Ground-state bootstrap of a chain of double wells

On the whole of ℝ⁴, with ħ = 1, H = 0.5p_x² + p_y² + 0.5p_z² + 0.5p_w² + V and
  V = −0.5(x² + y² + z² + w²) + 0.1(x⁴ + y⁴ + z⁴ + w⁴) + (x²y² + y²z² + z²w²) − x.
Bound the ground energy E₀ on both sides.

Bounds, including derived ones, are rounded outwards (lower ones down, upper ones up). Widths and growth factors come from the printed numbers.

Expanded, V = 0.1x⁴ + x²y² + 0.1y⁴ + y²z² + 0.1z⁴ + z²w² + 0.1w⁴ − 0.5x² − 0.5y² − 0.5z² − 0.5w² − x. The ground state is invariant under w → −w, z → −z and y → −y. The partial derivatives of V are
  V_x = 0.4x³ + 2xy² − x − 1
  V_y = 2x²y + 0.4y³ + 2yz² − y
  V_z = 2y²z + 0.4z³ + 2zw² − z
  V_w = 2z²w + 0.4w³ − w
Stationarity, ⟨[H, O]⟩ = 0, gives
  O = xp_x: ⟨p_x²⟩ = 0.4⟨x⁴⟩ + 2⟨x²y²⟩ − ⟨x²⟩ − ⟨x⟩
  O = yp_y: ⟨p_y²⟩ = ⟨x²y²⟩ + 0.2⟨y⁴⟩ + ⟨y²z²⟩ − 0.5⟨y²⟩
  O = zp_z: ⟨p_z²⟩ = 2⟨y²z²⟩ + 0.4⟨z⁴⟩ + 2⟨z²w²⟩ − ⟨z²⟩
  O = wp_w: ⟨p_w²⟩ = 2⟨z²w²⟩ + 0.4⟨w⁴⟩ − ⟨w²⟩
  O = p_x: 0.4⟨x³⟩ + 2⟨xy²⟩ − ⟨x⟩ − 1 = 0
So E₀ = ⟨ε⟩, with ε = 0.3x⁴ + 3x²y² + 0.3y⁴ + 3y²z² + 0.3z⁴ + 3z²w² + 0.3w⁴ − x² − y² − z² − w² − 1.5x.

Every state has ⟨O†O⟩ ≥ 0, and the ground state also has ⟨O†[H, O]⟩ ≥ 0, as O cannot lower its energy. For O = ∂_x + W, with a polynomial W, these are ⟨P⟩ ≥ 0 and ⟨N⟩ ≥ 0, where
  P = xV_x + W² − W_x, N = ½V_xx − 2WV_x + 0.5W_x² + W_y² + 0.5W_z² + 0.5W_w², and likewise in the other variables, with their own ⟨p²⟩ from above as the first term of P.

From below:
  O = ∂_x − 0.9 + 0.2x + 0.3x² + 0.3y²: P₁ = 0.49x⁴ + 2.18x²y² + 0.09y⁴ + 0.12x³ + 0.12xy² − 1.5x² − 0.54y² − 1.96x + 0.61
  O = ∂_y + 0.2y + 0.7xy: P₂ = 1.49x²y² + 0.2y⁴ + y²z² + 0.28xy² − 0.46y² − 0.7x − 0.2
  O = ∂_z + 0.4z: P₃ = 2y²z² + 0.4z⁴ + 2z²w² − 0.84z² − 0.4
  O = ∂_w + 0.3w: P₄ = 2z²w² + 0.4w⁴ − 0.91w² − 0.3
  ε − 0.5P₁ − P₂ − 0.5P₃ − 0.5P₄ = 0.055x⁴ + 0.42x²y² + 0.055y⁴ + y²z² + 0.1z⁴ + z²w² + 0.1w⁴ − 0.06x³ − 0.34xy² − 0.25x² − 0.27y² − 0.58z² − 0.545w² + 0.18x + 0.245
This equals −1.04 + 0.97y²z² + 0.82z²w² + Σ vᵀGv, where the positive pivots of G's Gaussian elimination show that it is a sum of squares:
  v = (w², z², y², x², x, 1), G = [0.1, 0.09, 0, 0, 0, −0.2725; 0.09, 0.1, 0.015, 0, 0, −0.29; 0, 0.015, 0.055, 0.045, −0.03, −0.165; 0, 0, 0.045, 0.055, −0.03, −0.14; 0, 0, −0.03, −0.03, 0.03, 0.09; −0.2725, −0.29, −0.165, −0.14, 0.09, 1.285], pivots ≈ 0.10, 0.019, 0.043, 0.0081, 0.0089, 0.045
  v = (xy, y), G = [0.33, −0.14; −0.14, 0.06], pivots ≈ 0.33, 6.1×10⁻⁴
Hence E₀ ≥ −1.04.

From above:
  O = ∂_x + 1.8x: N₅ = −1.44x⁴ − 7.2x²y² + 4.2x² + y² + 3.6x + 1.12
  O = ∂_y + 2.2y: N₆ = −8.8x²y² − 1.76y⁴ − 8.8y²z² + x² + 5y² + z² + 4.34
  O = ∂_z + 2.6z: N₇ = −10.4y²z² − 2.08z⁴ − 10.4z²w² + y² + 5.8z² + w² + 2.88
  O = ∂_w + 2.4w: N₈ = −9.6z²w² − 1.92w⁴ + z² + 5.4w² + 2.38
  −ε − 0.3N₅ − 0.2N₆ − 0.2N₇ − 0.2N₈ − 0.3V_x = 0.132x⁴ + 0.92x²y² + 0.052y⁴ + 0.84y²z² + 0.116z⁴ + z²w² + 0.084w⁴ − 0.12x³ − 0.6xy² − 0.46x² − 0.5y² − 0.56z² − 0.28w² + 0.72x − 1.956
This equals −3.8 + 0.77y²z² + 0.89z²w² + Σ vᵀGv:
  v = (w², z², y², x², x, 1), G = [0.084, 0.055, 0, 0, 0, −0.14; 0.055, 0.116, 0.035, 0, 0, −0.28; 0, 0.035, 0.052, 0.055, −0.07, −0.2835; 0, 0, 0.055, 0.132, −0.06, −0.33; 0, 0, −0.07, −0.06, 0.2, 0.36; −0.14, −0.28, −0.2835, −0.33, 0.36, 1.844], pivots ≈ 0.084, 0.080, 0.037, 0.050, 0.026, 0.048
  v = (xy, y), G = [0.81, −0.23; −0.23, 0.067], pivots ≈ 0.81, 0.0017
Hence E₀ ≤ 3.8.

Give weight 1 to x, y, z and w and weight 2 to each momentum. Both conditions, for all O up to a total weight, and stationarity, for products of two such O, form a semidefinite program in the moments. Its least and greatest ⟨H⟩ bound E₀, and its duals are checked exactly. The width between the bounds is relative to the zero-point energy, E₀ − min V ≈ 3.42.

constraints | free moments | lower | upper | width | seconds
⟨V⟩ with position moments only | 19 | −3.0304 | none | — | 0.05
weight 2, without ⟨O†[H, O]⟩ ≥ 0 | 18 | −0.94 | none | — | 0.1
weight 2 (19 operators) | 25 | −0.94 | 2.95 | 1.1 | 0.1
weight 3 (55 operators) | 82 | 0.352 | 0.75 | 0.12 | 0.7
weight 4 (140 operators) | 190 | 0.39358 | 0.414 | 0.0060 | 13

Trial states give E₀ ≤ 0.54 (Hartree product) and E₀ ≤ 0.39454 (15 oscillator states a variable). The bootstrap's upper bound passes the first at weight 4.

With constraints left out at weight 3, each bound's distance from the opposite end of the best interval, [0.39358, 0.39454], grows by the factor in brackets:

restriction | lower | upper
⟨O†O⟩ only without momenta | −2.82 (×76) | 2.29 (×5.3)
⟨O†O⟩ only to weight 2 | −0.94 (×31) | 2.83 (×6.8)
no O of weight 3 acts on y | −0.12 (×12) | 2.55 (×6.1)
no O of weight 3 acts on z | −0.39 (×18) | 1.88 (×4.2)
no O of weight 3 acts on w | −0.25 (×15) | 1.15 (×2.1)

The same constraints bound other means. The further columns are uncertified.

mean of | certified at weight 3 | a loose optimum at weight 2, without ⟨O†[H, O]⟩ ≥ 0 | Hartree product state
x | [1.10, 1.33] | 0.30 | 1.29
x² | [1.77, 2.20] | 1.34 | 2.04
y² | [0.37, 0.64] | 1.41 | 0.34
z² | [0.35, 0.68] | 1.35 | 0.40
w² | [0.60, 1.21] | 1.46 | 0.70
x²y² | [0.561, 0.651] | 0.13 | 0.70
z²w² | [0.19, 0.33] | 0 within 10⁻⁴ | 0.28
y²w² | [0.22, 1.04] | 3.93 | 0.24
x⁴ | [5.8, 7.5] | 3.97 | 6.58

O = w − 0.02xw + 0.01y²w − 0.15z²w has zero mean, ⟨O[H, O]⟩ ≤ 0.4513 and ⟨O²⟩ ≥ 0.5072, so E₁ − E₀ ≤ 0.890 (diagonalization gives 0.628). The variance of w is at least 0.6, so the dipole sum rule makes its polarizability at least 4 × 0.6² ≥ 1.440. The harmonic approximation min V + ½Σω, with min V ≈ −3.030 and ω ≈ 1.41, 1.88, 2, 3.62, gives 1.425, which is provably too high.